⁷Li in the p3/2–p1/2 shell model with a surface delta force

⁷Li is modelled as one proton and two neutrons outside an inert ⁴He core, in the finite basis of the orbits 0p3/2 and 0p1/2 at ε = 0 and 3 MeV. They interact only through the surface delta force −4πA δ(Ω₁₂), with all radial integrals set to 1 and A = 1.2 MeV for pairs of isospin 0 and 2 MeV for isospin 1. Bound the ground-state energy E, the lowest of 21 levels.

After allowing for any numerical error, bounds are rounded outwards (lower ones down, upper ones up). Gaps come from the printed numbers, and each set of other percentages is rounded to sum to 100%, counting any unlisted rest.

Diagonal elements of the interaction V, in MeV:
p3/2–p3/2, J = 0…3: −4.00, −1.44, −0.80, −1.44
p3/2–p1/2, J = 1, 2: −2.40, −1.44 (T = 0) and 0, −1.60 (T = 1)
p1/2–p1/2, J = 0, 1: −2.00, −1.20
Between J = 0 pairs in p3/2, p1/2, V ≈ [−4.00, −2.83; −2.83, −2.00].

Average over all determinants of protons (p3/2)¹, neutrons (p3/2)². Pair counts times means of the unrounded V, isospin 0 then 1, are 1.25·(−1.440) + 1.75·(−1.333) for p3/2–p3/2. With Σε = 0, this centroid gives E ≤ −4.13.

H is the sum over 3 pairs of V + (ε₁ + ε₂)/2, whose lowest eigenvalues, with their (J, T), are at least −5.275 (0, 1), −2.787 (1, 0), −1.635 (2, 1) and −1.441 (3, 0). So E ≥ 3·(−5.275) ≥ −15.83.

Minimizing ⟨H⟩ over two-body density matrices that obey necessary conditions gives a lower bound. Coupled to good angular momentum, the matrix has 15 entries, with ⟨T²⟩ ≥ 3/4. D, Q and G require ⟨O†O⟩ ≥ 0 for O = aa, a†a† and a†a, and T1 and T2 require ⟨O†O + OO†⟩ ≥ 0 for a†a†a† and a†a†a, in blocks labelled by the rank and isospin of O. Where a row's optimum clearly violates a block not yet imposed, one is named.
conditions | blocks, largest size | E ≥ | gap | violated eigenvalue | time
D | 6, 3 | −15.83 | 136% | G(1, 0): −0.31 | 10 ms
DQ | 12, 3 | −15.83 | 136% | G(1, 0): −0.31 | 20 ms
DG | 14, 4 | −10.83 | 35% | T2(3/2, 1/2): −0.013 | 20 ms
DQG | 20, 4 | −10.83 | 35% | T2(3/2, 1/2): −0.013 | 20 ms
+T1 | 27, 5 | −10.83 | 35% | T2(3/2, 1/2): −0.013 | 30 ms
+T2 | 36, 17 | −10.72 | 33% | – | 80 ms
From above, Hartree–Fock (50 ms) gives −6.84 and diagonalization (21 states, 5 ms) gives −9.08. So −10.72 ≤ E ≤ −9.08 MeV, with the lower bound from the +T2 row, whose own certificate isn't printed. Gaps to that upper bound are shares of 4.95 MeV, the trial state's gain below the centroid.

In the trial state, the DQG certificate's squares make up its gap of 1.75 MeV (G 94%, D 6%). Of its 8 G blocks, these matter most. Listed, from unrounded values, are the lowest eigenvalue at the DQ optimum, the MeV lost if the block is dropped, its squares' value in the trial state, and the main transitions in its leading square.
block | eigenvalue | loss | value | transitions
(1, 0) | −0.31 | 2.3 | 0.83 | 46% p1/2→p3/2, 22% p3/2→p3/2, 19% p1/2→p1/2
(3, 0) | −0.31 | 0.33 | 0.60 | 100% p3/2→p3/2
(2, 0) | −0.19 | 0.15 | 0.21 | 75% p1/2→p3/2, 25% p3/2→p1/2

The orbits' occupations (uncertified), and the number of pairs in the fullest J = 0 isotriplet, with I the total spin:
optimum | p3/2 | p1/2 | pairs | ⟨I²⟩
DQ | 2.49 | 0.51 | 3.00 | −9.7
DQG | 2.61 | 0.39 | 1.64 | 0.01
+T1 | 2.61 | 0.39 | 1.64 | 0.01
+T2 | 2.60 | 0.40 | 1.59 | 0.006
Hartree–Fock | 2.69 | 0.31 | 0.61 | 7.1
diagonalization | 2.68 | 0.32 | 1.11 | 3.8
The +T2 optimum is still no state, as an odd number of nucleons has ⟨I²⟩ ≥ 3/4.

With ⟨H⟩ ≤ −9.08 added, the last rung proves that the lowest state has, on average, 1.81 to 3.00 nucleons in p3/2 and 0.00 to 1.19 in p1/2.